Carrying a lower bound's operators from one geometry to the next: 8 electrons in 7 orbitals of the cyanate ion with its N–C–O angle at 95°

The cyanate ion (CNO⁻, SMILES N#C[O-]), with its N–C–O angle set to 95°. It lies in the xy plane. Bond lengths in Å: N–C 1.17. We keep 8 electrons in 7 localized RHF/6-31G* orbitals, and freeze the other 14. Filled in the mean field: 1 = σ(N–C), 2 = sp(N), 3 = sp(C), 4 = πz(N–C). Empty: 5 = p(N) − p(O), 6 = πz*(N–C), 7 = σ*(N–C).

Let a_p and b_p remove an up and a down electron from orbital p, and E_pq = a_p†a_q + b_p†b_q. Then H = Σ h_pq E_pq + ½ Σ (pq|rs) (E_pq E_rs − δ_qr E_ps) is defined by these rounded integrals, with h_pq = h_qp and (pq|rs) = (qp|rs) = (rs|pq). Any others are set to zero. That can drop small repulsion integrals, apart from their mean field, which we add to h. With that and the rounding, this H is only a model of the active space. Energies are in millihartree.
h11 = −4896, h22 = −3846, h33 = −3012, h44 = −3806, h55 = −3581, h66 = −2928, h77 = −2979, h12 = −43, h13 = 56, h15 = 16, h17 = −297, h23 = 26, h27 = −84, h35 = 240, h37 = 234, h46 = −267, h57 = 60
(11|11) = 896, (11|22) = 521, (11|33) = 471, (11|44) = 630, (11|55) = 601, (11|66) = 535, (11|77) = 744, (22|22) = 759, (22|33) = 291, (22|44) = 567, (22|55) = 601, (22|66) = 382, (22|77) = 488, (33|33) = 610, (33|44) = 367, (33|55) = 361, (33|66) = 498, (33|77) = 501, (44|44) = 604, (44|55) = 554, (44|66) = 454, (44|77) = 556, (55|55) = 642, (55|66) = 432, (55|77) = 547, (66|66) = 547, (66|77) = 543, (77|77) = 694
(12|12) = 19, (13|13) = 28, (14|14) = 86, (15|15) = 46, (16|16) = 21, (17|17) = 147, (24|24) = 64, (25|25) = 80, (26|26) = 25, (27|27) = 30, (34|34) = 12, (35|35) = 43, (36|36) = 58, (37|37) = 40, (45|45) = 24, (46|46) = 91, (47|47) = 30, (57|57) = 33, (67|67) = 39
(11|12) = −44, (11|13) = −33, (11|17) = 64, (11|27) = 46, (11|35) = −44, (11|37) = −56, (11|46) = 34, (22|12) = 24, (22|13) = −23, (22|17) = 110, (22|27) = −53, (22|35) = −76, (22|37) = −36, (22|46) = 135, (33|12) = −28, (33|13) = 15, (33|17) = −70, (33|27) = 44, (33|35) = 71, (33|37) = 13, (33|46) = −71, (33|57) = 12, (44|13) = −24, (44|17) = 87, (44|35) = −52, (44|37) = −42, (44|46) = 88, (55|12) = 15, (55|13) = −34, (55|15) = 16, (55|17) = 108, (55|25) = 12, (55|35) = −73, (55|37) = −34, (55|46) = 90, (66|12) = −23, (66|17) = −43, (66|27) = 38, (66|35) = 19, (66|46) = −46, (77|12) = −36, (77|13) = −22, (77|17) = 18, (77|27) = 39, (77|35) = −13, (77|37) = −28
(12|17) = 25, (12|46) = 24, (13|15) = −20, (13|17) = −22, (13|25) = −15, (13|35) = 16, (13|46) = −15, (13|57) = −18, (14|24) = 39, (14|26) = 30, (14|36) = −26, (14|47) = 21, (14|67) = 45, (15|25) = 38, (15|57) = 34, (16|24) = 14, (16|36) = 15, (16|47) = 22, (16|67) = −13, (17|27) = −27, (17|35) = −50, (17|37) = −18, (17|46) = 87, (23|25) = −14, (24|26) = 38, (24|47) = 18, (25|57) = 23, (26|67) = 15, (27|46) = −22, (34|36) = −20, (35|37) = 16, (35|46) = −43, (36|67) = −23, (37|46) = −14, (45|56) = 12

E₀ is the lowest energy of this finite-basis H for 8 electrons with total spin 0. ⟨H⟩ is linear in the moments γ_pq = ⟨E_pq⟩ and Γ(pq|rs) = ⟨E_pq E_rs⟩ − δ_qr γ_ps, the spin-free one- and two-electron reduced density matrices (RDMs). As H is real, we can take the state to be real, with γ_pq = γ_qp and Γ(pq|rs) = Γ(rs|pq) = Γ(qp|sr). Minimizing ⟨H⟩ over all values of the moments that meet a chosen set of necessary conditions is a semidefinite program, and gives a lower bound (the variational 2-RDM method, or bootstrap).

Our operators are the excitations E_pq, the triplet excitations M_pq = √6 b_p†a_q, the singlet pairs S_pq = b_q a_p + b_p a_q, the triplet pairs T_pq = √6 a_q a_p, the hole pairs S† and T†, and c_p = √2 a_p and c†. The square roots only clear fractions. Averaging a state over all directions of its spin leaves γ and Γ unchanged, so we always do so, for trial states too. Then γ and Γ determine the averages of our operators' products. Normal ordering gives
⟨E_pq†E_rs⟩ = δ_pr γ_qs + Γ(qp|rs)
⟨M_pq†M_rs⟩ = 3δ_pr γ_qs − Γ(qp|rs) − 2Γ(qs|rp)
⟨S_pq†S_rs⟩ = Γ(pr|qs) + Γ(ps|qr)
⟨T_pq†T_rs⟩ = Γ(pr|qs) − Γ(ps|qr)
For holes, add 2δ_pq w_rs + 2δ_rs w_pq − δ_ps w_rq − δ_rq w_ps to each Γ(pq|rs), where w = δ − γ.

The N-representability conditions that we impose are:
- Sum rules, two for the number of electrons and one for the total spin: Σ γ_pp = 8, Σ_r Γ(pq|rr) = 7γ_pq and Σ_r Γ(pr|rq) = −2γ_pq.
- Box bounds: 0 ≤ γ_pp ≤ 2, 0 ≤ Γ(pp|qq) ≤ 4, and any other γ is within ±1 and Γ within ±2.
- ⟨A†A⟩ ≥ 0 for each single operator A above.
- The square O†O has ⟨O†O⟩ ≥ 0 for every real combination O of the operators in a chosen basis, so that their moment matrix ⟨A†B⟩ is positive semidefinite. It has a block for each type of operator, and the constant 1 counts as type E. Complete blocks give the P (S, T), Q (S†, T†) and G (E, M) conditions.

This H is small enough to diagonalize, so we do that first. To make a trial state, we take the main kets of the exact lowest state, and optimize and round their amplitudes. This trial state, which we don't normalize, gives an upper bound. In its kets, pq creates the singlet pair a_p†b_q† + a_q†b_p†, and pp creates a_p†b_p†.
ψ = 200|11 22 33 44⟩ − 18|11 22 35 44⟩ − 14|11 22 33 66⟩ + 14|11 22 35 46⟩ − 14|11 33 44 55⟩ − 12|11 22 44 66⟩ − 10|11 22 33 46⟩ − 9|11 22 44 55⟩ − 8|22 33 44 77⟩ − 5|11 22 33 55⟩ + 5|17 22 35 44⟩ − 4|17 22 33 46⟩ + 3|11 22 36 45⟩ − 3|11 22 44 77⟩ + 3|12 33 44 55⟩ + 3|14 22 33 67⟩ − 3|22 33 44 55⟩ − 2|11 22 33 77⟩ + 2|11 22 35 66⟩ − 2|11 22 44 57⟩ + 2|11 22 46 55⟩ + 2|11 27 33 46⟩ − 2|11 33 44 66⟩ − 2|11 33 44 77⟩ − 2|12 33 44 77⟩ + |11 22 37 46⟩ − |13 22 44 77⟩ + |15 22 33 44⟩ − |17 22 35 66⟩ − |22 35 46 77⟩
Its energy is U ≈ −17336.645, and its correlation energy, counted from its first ket, is 56. The orbitals hold 1.99, 1.99, 1.95, 1.96, 0.05, 0.04 and 0.01 electrons, each rounded separately. By the gap we mean U minus the lower bound, and by a gain or loss a rise or fall of the lower bound. We also solve with complete blocks beforehand, and use that bound and E₀ to judge our progress and decide when to stop.

We start from the 150 operators that come nearest to annihilating ψ, and add 7 by a quick search that, after each solve, takes the candidate with the highest estimated gain per operator. That gives this basis:
Block E: all but the constant, E11, E22, E33, E44, E51, E52, E54, E61, E62, E63, E71, E72, E73 and E74
Block M: all but M51, M52, M53, M54, M61, M62, M63, M64, M72 and M74
Block S: all but S11, S12, S13, S14, S22, S23, S24, S33, S34 and S44
Block S†: all but S56†, S57† and S67†
Block T: all but T12, T13, T14, T23, T24 and T34
Block T†: all but T56†, T57† and T67†
Block c: c5, c6, c7
Block c†: c1†, c2†, c3†, c4†
The bound is then −17438.6.

At each step we look for single operators or small groups that would rule out the current minimizer, and shortlist them, mainly by cheap estimates that use ψ. We try each candidate by solving again, and keep the one that raises the bound most per operator. Those that we show or work through are picked afterwards: the winner, and a sample that favours large gains and violations. Choices are made before rounding, and ties or very near ties are broken arbitrarily. Gains, losses and computed bounds follow from the rounded gaps, so a very small gain or loss shows as zero. Moments, matrix entries, weights and other diagnostics are each rounded from unrounded values, so they can disagree in the last digits, or show as zero when small. Numbers are computed in floating point unless they are called proved. Proved bounds are rounded outwards, and the windows between them come from the printed numbers, as do percentages. By the minimizer we mean the optimal moments, taken near their analytic centre if they aren't unique.

In tables, O combines the new operators, and perhaps some already in the basis, so that its square has a negative average at the minimizer.

Steps 1 to 10, showing only what we keep:
step | gap | add | O | ⟨O†O⟩ | in ψ | gain
1 | 102.0 | E22, E33 | E46 + 0.9 E22 − 0.8 E33 − 0.8 E66 | −0.57 | 0.056 | 46.5
2 | 55.5 | E71 | E17 + 0.9 E46 − 0.5 E35 − 0.3 E53 + 0.3 E64 + 0.2 E71 | −0.064 | 0.093 | 13.0
3 | 42.5 | S67† | S14† + 0.3 S67† | −0.19 | 0.12 | 10.6
4 | 31.9 | M54 | M56 − 0.8 M34 + 0.2 M54 | −0.13 | 0.089 | 3.6
5 | 28.32 | E72 | E35 + E46 − 0.8 E27 − 0.5 E77 + 0.2 E22 − 0.2 E72 | −0.026 | 0.088 | 2.44
6 | 25.88 | E44 | E17 + 0.37 E44 − 0.36 E33 + 0.07 E71 + 0.03 E64 | −0.0068 | 0.0093 | 1.46
7 | 24.42 | E73 | E25 + 0.2 E73 | −0.063 | 0.087 | 1.58
8 | 22.84 | S33, S44 | S66 + 0.7 S77 + 0.1 S33 + 0.1 S44 | −0.11 | 0.012 | 2.55
9 | 20.29 | S11 | S77 − 0.3 S66 + 0.07 S11 | −0.011 | 0.0058 | 0.80
10 | 19.49 | S22 | S66 + 0.5 S55 + 0.1 S22 + 0.1 S33 + 0.1 S44 | −0.014 | 0.019 | 0.78

The dual solution is a certificate: it writes ⟨H⟩ as the bound plus nonnegative terms, such as weighted squares. A term's slack is its value in ψ, so the slacks add up to the gap and show where the bound, or ψ, falls short. In a tight certificate, an operator's square can therefore have a large weight only if the operator nearly annihilates ψ. A certificate's split into squares isn't unique, so squares that we quote in different places can come from different splits. If a square averages to −v at the minimizer, forcing it up to zero should raise the bound by about kv²/2, where k is its stiffness. A new operator often gains more than that, since it allows other squares too. One extra solve gives the stiffness of every square: 1/k = gᵀ(∇²Φ)⁻¹g, where g is the gradient of that average with respect to the independent moments, and Φ = −μ Σ log det is the interior-point solver's barrier, summed over the blocks and scalar inequalities, at the central path's point with μ = gap/200.

Step 11. The gap is 18.71. We try 25 candidates, and show 10.
Slack in each block or other part of the certificate, leaving out any that rounds to zero: E 7.3, M 4.1, S 0.9, S† 5.4, T 0.5, T† 0.5.
add | lowest eigenvector of the enlarged matrix | eigenvalue −v | eigenvector's square in ψ | k | kv²/2 | gain
E51 | 0.6 E57 − 0.4 E31 + 0.3 E15 + 0.07 E51 + … | −0.0074 | 0.0075 | 7100 | 0.19 | 0.54
E54 | 0.6 E36 − 0.5 E34 + 0.4 E56 + 0.1 E54 + … | −0.031 | 0.012 | 140 | 0.07 | 0.25
E61 | 0.6 E47 + 0.4 E36 − 0.4 E26 + 0.07 E61 + … | −0.0093 | 0.011 | 1800 | 0.08 | 0.67
M51 | 0.5 M37 + 0.5 M57 − 0.4 M25 + 0.07 M51 + … | −0.018 | 0.016 | 1300 | 0.21 | 0.52
M52 | 0.5 M37 − 0.5 M25 − 0.4 M15 + 0.09 M52 + … | −0.023 | 0.017 | 520 | 0.14 | 0.42
M61 | 0.8 M47 + 0.4 M67 − 0.4 M26 − 0.06 M61 + … | −0.010 | 0.0081 | 1500 | 0.08 | 0.11
M64 | 0.6 M46 + 0.6 M17 − 0.3 M37 − 0.1 M64 + … | −0.033 | 0.019 | 310 | 0.17 | 0.79
S14 | S67 − 0.2 S47 + 0.09 S14 + 0.09 S45 + … | −0.011 | 0.0056 | 6300 | 0.38 | 0.59
S57† | 0.6 S22† + 0.5 S13† − 0.4 S33† − 0.1 S57† + … | −0.017 | 0.014 | 780 | 0.11 | 0.37
T67† | 0.9 T24† − 0.2 T16† − 0.1 T14† + 0.04 T67† + … | −0.0042 | 0.0025 | 1600 | 0.01 | 0.04
We keep M64, which moves an electron from πz(N–C) to πz*(N–C) and flips its spin. To see why M46 and M64 go together, note that M46|11 22 33 66⟩ = −M64|11 22 33 44⟩. These kets have amplitudes −14 and 200 in ψ, so they cancel in M46 − 0.07 M64. Its square averages to 0.0032 in ψ, against 0.032 for M46 alone.

Step 12. The gap is 17.92. We try 25 candidates, and show 8.
Terms with most slack, taking at most one from each block: the square of E17 + 0.73 E46 − 0.41 E35 − 0.41 E33 + … with weight 249 has 3.0; the square of S33† + 0.94 S13† + 0.64 S22† + 0.49 S11† + … with weight 41 has 1.5.
add | eigenvector | −v | in ψ | k | kv²/2 | gain
E51 | 0.7 E57 − 0.4 E31 + 0.3 E25 + 0.07 E51 + … | −0.0070 | 0.0070 | 8400 | 0.21 | 0.52
E61 | 0.5 E47 + 0.5 E36 − 0.5 E26 + 0.06 E61 + … | −0.0072 | 0.0078 | 6200 | 0.16 | 0.60
M51, M52 | 0.6 M25 − 0.5 M37 + 0.4 M15 − 0.3 M27 + … | −0.038 | 0.019 | 500 | 0.36 | 1.30
M63 | 0.5 M56 − 0.4 M34 − 0.4 M16 + 0.1 M63 + … | −0.031 | 0.018 | 340 | 0.16 | 0.48
S12 | 0.6 S66 − 0.6 S55 + 0.5 S77 − 0.09 S12 + … | −0.015 | 0.013 | 1000 | 0.11 | 0.37
S14 | 0.9 S67 − 0.3 S47 − 0.1 S36 + 0.08 S14 + … | −0.0060 | 0.0050 | 6000 | 0.11 | 0.17
T56† | 0.6 T36† − 0.6 T45† − 0.4 T14† − 0.1 T56† + … | −0.023 | 0.0075 | 450 | 0.12 | 0.23
T67† | 0.9 T24† − 0.4 T16† − 0.2 T47† + 0.04 T67† + … | −0.0066 | 0.0040 | 1600 | 0.03 | 0.06
We keep M51 and M52. Note that M25|11 33 44 55⟩ = −M52|11 22 33 44⟩. These kets have amplitudes −14 and 200 in ψ, so they cancel in M25 − 0.07 M52. Its square averages to 0.0023 in ψ, against 0.029 for M25 alone.

With 15 operators added, the gap is 16.62. We stop here, and accept this gap against the 11.96 that complete blocks would leave. We try removing each operator in turn, and drop 55 that add little. We keep these, with a gap of 17.90:
Block E: all but the constant, E11, E12, E24, E34, E51, E52, E54, E56, E61, E62, E63 and E74
Block M: all but M16, M22, M24, M26, M42, M47, M53, M61, M62, M63, M72 and M74
Block S: S11, S22, S33, S35, S44, S46, S55, S66, S77
Block S†: all but S45†, S47†, S56† and S57†
Block T: T17, T27, T37, T46
Block T†: T15†, T17†, T25†, T27†, T37†, T46†

The sum-of-squares certificate for the conditions that we chose, rounded to rational numbers and verified in exact arithmetic, proves E₀ ≥ −17354.55. These are some of its main squares:
weight | operator | slack
508 | E17 + 0.23 E46 − 0.19 E27 − 0.19 E33 + … | 1.7
145 | E46 − 0.37 E66 − 0.34 E33 − 0.33 E35 + … | 1.5
121 | S22† + 0.57 S12† + 0.21 S11† + 0.14 S17† + … | 0.7
82 | S33† + 0.55 S13† − 0.26 S46† + 0.24 S35† + … | 0.9
Since E17 puts an electron into the nearly full σ(N–C), it nearly annihilates ψ, and its square averages to only 0.014 there.
Since E46 puts an electron into the nearly full πz(N–C), it nearly annihilates ψ, and its square averages to only 0.056 there.

With the trial state, we have proved −17354.55 ≤ E₀ ≤ −17336.64, a window of 17.91, or 32% of ψ's correlation energy. Our earlier diagonalization gave E₀ ≈ −17339.22, so the lower bound is off by 15.33 and the upper by 2.58.

The next geometry: one C≡N bond and one lone pair of the cyanate ion with its N–C–O angle at 135°. The orbitals are now 1 = σ(N–C), 2 = sp(N), 3 = π(N–C), 4 = πz(N–C), 5 = π*(N–C), 6 = πz*(N–C), 7 = σ*(N–C). We number each geometry's orbitals to match the last as well as we can, by their names, integrals and mean-field density, and carry each operator over by those numbers. H now has these integrals:
h11 = −4942, h22 = −3946, h33 = −3670, h44 = −3797, h55 = −3234, h66 = −3009, h77 = −3139, h12 = −96, h13 = −111, h15 = 141, h17 = −428, h23 = −18, h27 = −114, h35 = −473, h37 = −44, h46 = −423, h57 = 264
(11|11) = 852, (11|22) = 501, (11|33) = 588, (11|44) = 605, (11|55) = 564, (11|66) = 548, (11|77) = 752, (22|22) = 743, (22|33) = 467, (22|44) = 514, (22|55) = 473, (22|66) = 425, (22|77) = 514, (33|33) = 523, (33|44) = 485, (33|55) = 512, (33|66) = 461, (33|77) = 556, (44|44) = 551, (44|55) = 476, (44|66) = 488, (44|77) = 571, (55|55) = 538, (55|66) = 487, (55|77) = 564, (66|66) = 528, (66|77) = 551, (77|77) = 724
(12|12) = 19, (13|13) = 85, (14|14) = 87, (15|15) = 32, (16|16) = 28, (17|17) = 146, (23|23) = 37, (24|24) = 50, (25|25) = 51, (26|26) = 39, (27|27) = 33, (34|34) = 23, (35|35) = 148, (36|36) = 19, (37|37) = 32, (46|46) = 124, (47|47) = 34, (56|56) = 21, (57|57) = 52, (67|67) = 44
(11|12) = −44, (11|13) = 28, (11|15) = −34, (11|17) = 50, (11|27) = 52, (11|35) = 33, (11|37) = 23, (11|46) = 26, (11|57) = −22, (22|12) = 27, (22|13) = 23, (22|15) = −16, (22|17) = 105, (22|27) = −48, (22|35) = 155, (22|46) = 150, (22|57) = −47, (33|17) = 29, (33|27) = 27, (33|35) = 24, (33|37) = 21, (33|46) = 24, (33|57) = −18, (44|13) = 19, (44|15) = −17, (44|17) = 56, (44|27) = 23, (44|35) = 57, (44|46) = 63, (44|57) = −23, (55|17) = 17, (55|27) = 27, (55|57) = −16, (66|12) = −17, (66|27) = 34, (66|35) = −20, (66|46) = −22, (77|12) = −33, (77|13) = 20, (77|15) = −31, (77|17) = 44, (77|27) = 40, (77|35) = 27, (77|46) = 24, (77|57) = −19
(12|17) = 26, (12|35) = 31, (12|46) = 30, (13|17) = 23, (13|23) = 21, (13|25) = 37, (13|35) = 41, (13|46) = 24, (13|57) = 46, (14|24) = 29, (14|26) = 36, (14|36) = 17, (14|67) = 55, (15|23) = 20, (15|37) = 25, (16|24) = 18, (16|47) = 29, (17|27) = −24, (17|35) = 104, (17|46) = 102, (17|57) = −29, (23|25) = 40, (24|26) = 41, (24|47) = 17, (25|57) = 23, (26|67) = 21, (27|35) = −26, (27|46) = −25, (34|56) = 17, (35|46) = 106, (35|57) = −17, (46|57) = −24

As before, we first diagonalize H, solve with complete blocks, and make a trial state:
ψ = 200|11 22 33 44⟩ − 24|11 22 44 55⟩ − 19|11 22 33 66⟩ − 13|11 22 35 46⟩ − 8|22 33 44 77⟩ − 6|11 22 33 46⟩ − 6|11 33 44 55⟩ + 5|11 22 55 66⟩ − 4|11 33 44 66⟩ − 4|17 22 33 46⟩ − 4|17 22 35 44⟩ − 3|11 22 33 77⟩ − 3|11 22 44 66⟩ + 3|13 22 44 57⟩ + 3|14 22 33 67⟩ − 2|11 22 35 66⟩ − 2|11 22 37 44⟩ − 2|11 22 44 77⟩ + 2|11 27 33 46⟩ + 2|11 27 35 44⟩ − 2|11 33 44 77⟩ − 2|12 33 44 77⟩ − 2|15 22 33 44⟩ + 2|17 22 46 55⟩ − 2|22 33 44 55⟩ − 2|22 33 44 66⟩ + |17 22 35 66⟩ + |22 33 66 77⟩ + |22 35 46 77⟩ + |22 44 55 77⟩
Its energy is U ≈ −18095.164, and its correlation energy, counted from its first ket, is 92. The orbitals hold 1.99, 2.00, 1.95, 1.96, 0.05, 0.04 and 0.01 electrons.

With the same 117 operators, the bound is −18115.56 and the gap is 20.40. This is what removing some of them would lose, for the last H and for this one:
operator | loss before | loss now
E27 | 9.53 | 5.57
M56 | 1.50 | 0.20
M57 | 1.31 | 1.71
M64 | 0.92 | 2.41
M75 | 0.40 | 0.51
S17† | 0.40 | 0.51
S22† | 116.7 | 92.4
T27 | 0.24 | 0.73

Step 1. The gap is 20.40. We try 29 candidates, and show 14.
(a) The minimizer has Γ(15|37) = −0.16 (0.01 in ψ; coefficient 50 in ⟨H⟩, counting every term with this moment) and Γ(11|33) = 3.848 (3.881 in ψ). For A = S13† and B = S57†,
⟨A†A⟩ = 2 − γ11 − γ33 + Γ(11|33) + Γ(13|31) = 0.005
⟨A†B⟩ = Γ(15|37) + Γ(17|35) = −0.27, ⟨B†B⟩ = 2 − γ55 − γ77 + Γ(55|77) + Γ(57|75) = 1.92
So O = A + 0.1B has ⟨O†O⟩ = −0.030, against 0.0049 in ψ.
Adding S57† would give the enlarged matrix the lowest eigenvalue −0.036, whose eigenvector's square has stiffness 180, which suggests a gain of 0.12. It gains 3.34.
(b) The minimizer has γ55 = 0.073 (0.052 in ψ) and Γ(36|54) = 0.016 (−0.002 in ψ; coefficient 0 in ⟨H⟩). For A = T35† and B = T46†,
⟨A†A⟩ = 6 − 3γ33 − 3γ55 + Γ(33|55) − Γ(35|53) = 0
⟨A†B⟩ = Γ(34|56) − Γ(36|54) = −0.031, ⟨B†B⟩ = 6 − 3γ44 − 3γ66 + Γ(44|66) − Γ(46|64) = 0.010
So O = A + 0.8B has ⟨O†O⟩ = −0.043, against 0.0053 in ψ.
Adding T35† would give eigenvalue −0.030 and stiffness 680, so we expect 0.31. It gains 0.70.
(c) The minimizer has Γ(15|37) = −0.16 (0.01 in ψ; coefficient 50 in ⟨H⟩). For A = M35, B = M17, C = M53 and D = M71,
⟨A†A⟩ = 3γ55 − 2Γ(33|55) − Γ(35|53) = 0.11
⟨A†B⟩ = −2Γ(13|57) − Γ(17|53) = 0.003, ⟨B†B⟩ = 3γ77 − 2Γ(11|77) − Γ(17|71) = 0.05
⟨A†C⟩ = −3Γ(35|35) = 0.78, ⟨B†C⟩ = −2Γ(15|37) − Γ(17|35) = 0.44, ⟨C†C⟩ = 3γ33 − 2Γ(33|55) − Γ(35|53) = 5.71
⟨A†D⟩ = −2Γ(15|37) − Γ(17|35) = 0.44, ⟨B†D⟩ = −3Γ(17|17) = 0.36, ⟨C†D⟩ = −2Γ(13|57) − Γ(17|53) = 0.00, ⟨D†D⟩ = 3γ11 − 2Γ(11|77) − Γ(17|71) = 5.93
So O = A + 0.9B − 0.2C − 0.1D has ⟨O†O⟩ = −0.18, against 0.043 in ψ.
Adding M53 would give eigenvalue −0.12 and stiffness 200, so we expect 1.4. It gains 3.78.
Gains from other candidates: E51 → 1.44; E56 → 0.07; E62 → 0.22; E63 → 0.86; E74 → 1.41; M47 → 0.10; S12 → 0.24; S13 and S57 → 2.07; S14, S47 and S67 → 0.11; S14, S56 and S67 → 0.07; T35 → 0.51.
We keep M53, which moves an electron from π(N–C) to π*(N–C) and flips its spin. Note that M35|11 22 44 55⟩ = −M53|11 22 33 44⟩. These kets have amplitudes −24 and 200 in ψ, so they cancel in M35 − 0.12 M53. Its square averages to 0.0037 in ψ, against 0.089 for M35 alone. The new certificate has M53 in the square of M17 + 0.83 M35 + 0.17 M23 − 0.15 M53 + …, with weight 40, and its cross terms with M53 supply 30 of the coefficient 148 of Γ(35|35) in ⟨H⟩.

Step 2. The gap is 16.62. We try 29 candidates, and show 9.
The off-diagonal moments that lower the minimizer's energy most, relative to ψ, are Γ(35|46) = −0.30 (−0.26 in ψ; coefficient 212 in ⟨H⟩), γ17 = 0.012 (0.003 in ψ; coefficient −856 in ⟨H⟩), Γ(16|47) = −0.10 (0.01 in ψ; coefficient 58 in ⟨H⟩) and γ35 = 0.015 (0.009 in ψ; coefficient −946 in ⟨H⟩).
add | eigenvector | −v | in ψ | k | kv²/2 | gain
1 | 0.5 E46 + 0.3 E35 + 0.2 E44 − 0.7 + … | −0.0028 | 0.0022 | 120000 | 0.47 | 1.49
E11 | 0.6 E11 − 0.5 E46 + 0.4 E77 − 0.3 E22 + … | −0.020 | 0.0039 | 3700 | 0.74 | 1.49
E51 | 0.7 E37 + 0.7 E15 − 0.1 E25 + 0.05 E51 + … | −0.0048 | 0.0084 | 36000 | 0.41 | 0.62
E61 | 0.8 E47 − 0.3 E26 + 0.3 E16 + 0.06 E61 + … | −0.0074 | 0.0080 | 21000 | 0.57 | 0.91
E74 | 0.7 E16 + 0.6 E47 + 0.2 E14 + 0.07 E74 + … | −0.010 | 0.0090 | 1600 | 0.08 | 1.29
M16 | 0.5 M16 − 0.4 M56 − 0.4 M34 − 0.4 M43 + … | −0.019 | 0.0094 | 670 | 0.12 | 0.36
S12 | 0.7 S77 + 0.6 S66 + 0.4 S55 − 0.06 S12 + … | −0.0066 | 0.012 | 6600 | 0.14 | 0.32
T13† | 0.7 T13† + 0.7 T46† − 0.2 T15† − 0.2 T25† + … | −0.0080 | 0.0033 | 1200 | 0.04 | 0.09
T35† | 0.7 T35† + 0.6 T46† + 0.3 T17† − 0.2 T15† + … | −0.024 | 0.0017 | 880 | 0.25 | 0.89
We keep the constant.

Step 3. The gap is 15.13. We try 29 candidates, and show 11.
Terms with most slack: the square of E17 + 0.93 E46 + 0.92 E35 − 1.76 + … with weight 176 has 2.2; the square of M17 + 0.26 M35 + 0.15 M46 − 0.14 M37 + … with weight 91 has 1.2; the square of S22† − 0.42 S12† + 0.38 S11† − 0.35 S17† + … with weight 83 has 1.1.
(a) The minimizer has Γ(16|47) = −0.09 (0.01 in ψ; coefficient 58 in ⟨H⟩) and Γ(47|47) = −0.10 (−0.03 in ψ; coefficient 34 in ⟨H⟩). For A = E47, B = E16 and C = E74,
⟨A†A⟩ = γ77 + Γ(47|74) = 0.001
⟨A†B⟩ = Γ(16|74) = −0.001, ⟨B†B⟩ = γ66 + Γ(16|61) = 0.002
⟨A†C⟩ = Γ(47|47) = −0.10, ⟨B†C⟩ = Γ(16|47) = −0.09, ⟨C†C⟩ = γ44 + Γ(47|74) = 1.93
So O = A + 0.8B + 0.1C has ⟨O†O⟩ = −0.014, against 0.017 in ψ.
Adding E74 would give eigenvalue −0.010 and stiffness 9600, so we expect 0.48. It gains 1.36.
(b) The minimizer has Γ(44|55) = 0.103 (0.083 in ψ) and Γ(36|36) = −0.09 (−0.03 in ψ; coefficient 19 in ⟨H⟩). For A = M45, B = M36, C = M56 and D = M63,
⟨A†A⟩ = 3γ55 − 2Γ(44|55) − Γ(45|54) = 0.0402
⟨A†B⟩ = −2Γ(34|56) − Γ(36|54) = −0.0025, ⟨B†B⟩ = 3γ66 − 2Γ(33|66) − Γ(36|63) = 0.0405
⟨A†C⟩ = −3Γ(45|65) = 0.003, ⟨B†C⟩ = −2Γ(35|66) − Γ(36|65) = −0.025, ⟨C†C⟩ = 3γ66 − 2Γ(55|66) − Γ(56|65) = 0.12
⟨A†D⟩ = −2Γ(35|46) − Γ(36|45) = 0.391, ⟨B†D⟩ = −3Γ(36|36) = 0.278, ⟨C†D⟩ = −3Γ(36|56) = 0.00, ⟨D†D⟩ = 3γ33 − 2Γ(33|66) − Γ(36|63) = 5.70
So O = A + 0.8B + 0.1C − 0.1D has ⟨O†O⟩ = −0.0058, against 0.024 in ψ.
Adding M63 would give eigenvalue −0.011 and stiffness 370, so we expect 0.02. It gains 0.06.
Gains from other candidates: E24 → 0.04; E63 → 0.39; M42 → 0.08; S12 → 0.30; S14, S56 and S67 → 0.06; T35 → 0.38; T13† → 0.13; T23† → 0.03; T35† → 1.08.
We keep E74, which moves an electron from πz(N–C) to σ*(N–C). The new certificate has E74 in the square of E47 + 0.82 E16 − 0.11 E26 + 0.06 E74 + …, with weight 128, and its cross terms with E74 supply 15 of the coefficient 34 of Γ(47|47) in ⟨H⟩.

Step 4. The gap is 13.77. We try 29 candidates, and show 10.
Slack by part: single operators 0.2, E 6.6, M 3.4, S 0.6, S† 2.3, T 0.3, T† 0.4.
add | eigenvector | −v | in ψ | k | kv²/2 | gain
E51 | 0.8 E15 + 0.6 E37 − 0.2 E46 + 0.05 E51 + … | −0.0047 | 0.0084 | 40000 | 0.44 | 0.65
E62 | 0.8 E26 − 0.6 E16 + 0.1 E41 + 0.04 E62 + … | −0.0031 | 0.0038 | 11000 | 0.05 | 0.14
M16 | 0.5 M16 − 0.5 M43 − 0.4 M56 − 0.4 M65 + … | −0.019 | 0.011 | 590 | 0.11 | 0.20
S12 | 0.7 S77 + 0.6 S66 + 0.4 S55 − 0.05 S12 + … | −0.0059 | 0.012 | 9200 | 0.16 | 0.25
S14, S67 | S67 + 0.09 S14 | −0.0016 | 0.0034 | 4700 | 0.01 | 0.01
S47† | 0.7 S24† + 0.5 S26† − 0.3 S14† + 0.2 S47† + … | −0.0022 | 0.0030 | 9000 | 0.02 | 0.07
S57† | 0.7 S13† − 0.7 S44† − 0.2 S22† + 0.1 S57† + … | −0.022 | 0.016 | 150 | 0.04 | 0.46
T13 | 0.8 T17 + 0.5 T46 − 0.3 T27 + 0.014 T13 + … | −0.0011 | 0.0041 | 25000 | 0.02 | 0.06
T15 | 0.8 T17 + 0.5 T46 − 0.3 T27 + 0.1 T15 + … | −0.0011 | 0.0047 | 16000 | 0.01 | 0.05
T35† | 0.7 T35† + 0.5 T46† + 0.4 T17† − 0.2 T15† + … | −0.019 | 0.0013 | 1100 | 0.20 | 1.12
We keep T35†, which puts a triplet pair into π(N–C) and π*(N–C).

With 4 operators added, the gap is 12.65. We stop here, and accept this gap against the 8.69 that complete blocks would leave. We try removing each operator in turn, and drop 19 that add little. We keep these, with a gap of 13.62:
Block E: all but E11, E12, E21, E23, E24, E34, E45, E51, E52, E54, E56, E61, E62 and E63
Block M: all but M14, M16, M22, M24, M26, M34, M42, M47, M52, M56, M61, M62, M63, M65, M72 and M74
Block S: S11, S22, S33, S44, S55, S66, S77
Block S†: all but S17†, S34†, S36†, S37†, S45†, S47†, S56† and S57†
Block T†: T15†, T17†, T25†, T35†, T37†, T46†

The sum-of-squares certificate for the conditions that we chose, rounded to rational numbers and verified in exact arithmetic, proves E₀ ≥ −18108.79. These are some of its main squares:
weight | operator | slack
542 | E17 + 0.28 E35 + 0.23 E46 + 0.12 E53 + … | 0.9
210 | E46 + 0.42 E22 + 0.32 E44 − 1.66 + … | 1.2
191 | E35 + 0.24 E13 + 0.21 E22 − 0.73 + … | 1.0
104 | M11 + 0.89 M44 + 0.87 M66 + 0.79 M55 + … | 0.3
Note that E17|17 22 35 44⟩ = 2 E53|11 22 33 44⟩ and E17|13 22 44 57⟩ = −E53|11 22 33 44⟩. In ψ, |17 22 35 44⟩, |13 22 44 57⟩ and |11 22 33 44⟩ have amplitudes −4, 3 and 200, so they cancel in E17 + 0.055 E53. Its square averages to 0.0095 in ψ, against 0.016 for E17 alone.

With the trial state, we have proved −18108.79 ≤ E₀ ≤ −18095.16, a window of 13.63, or 15% of ψ's correlation energy. Our earlier diagonalization gave E₀ ≈ −18097.24, so the lower bound is off by 11.55 and the upper by 2.08.

Here is a summary, with the gap that each H has if we give it the final basis, or complete blocks:
N–C–O in degrees | gap at first | added | dropped | kept | gap then | with the final basis | with complete blocks
95 | 102.0 | 15 | 55 | 117 | 17.90 | 24.62 | 11.96
135 | 20.40 | 4 | 19 | 102 | 13.62 | 13.62 | 8.69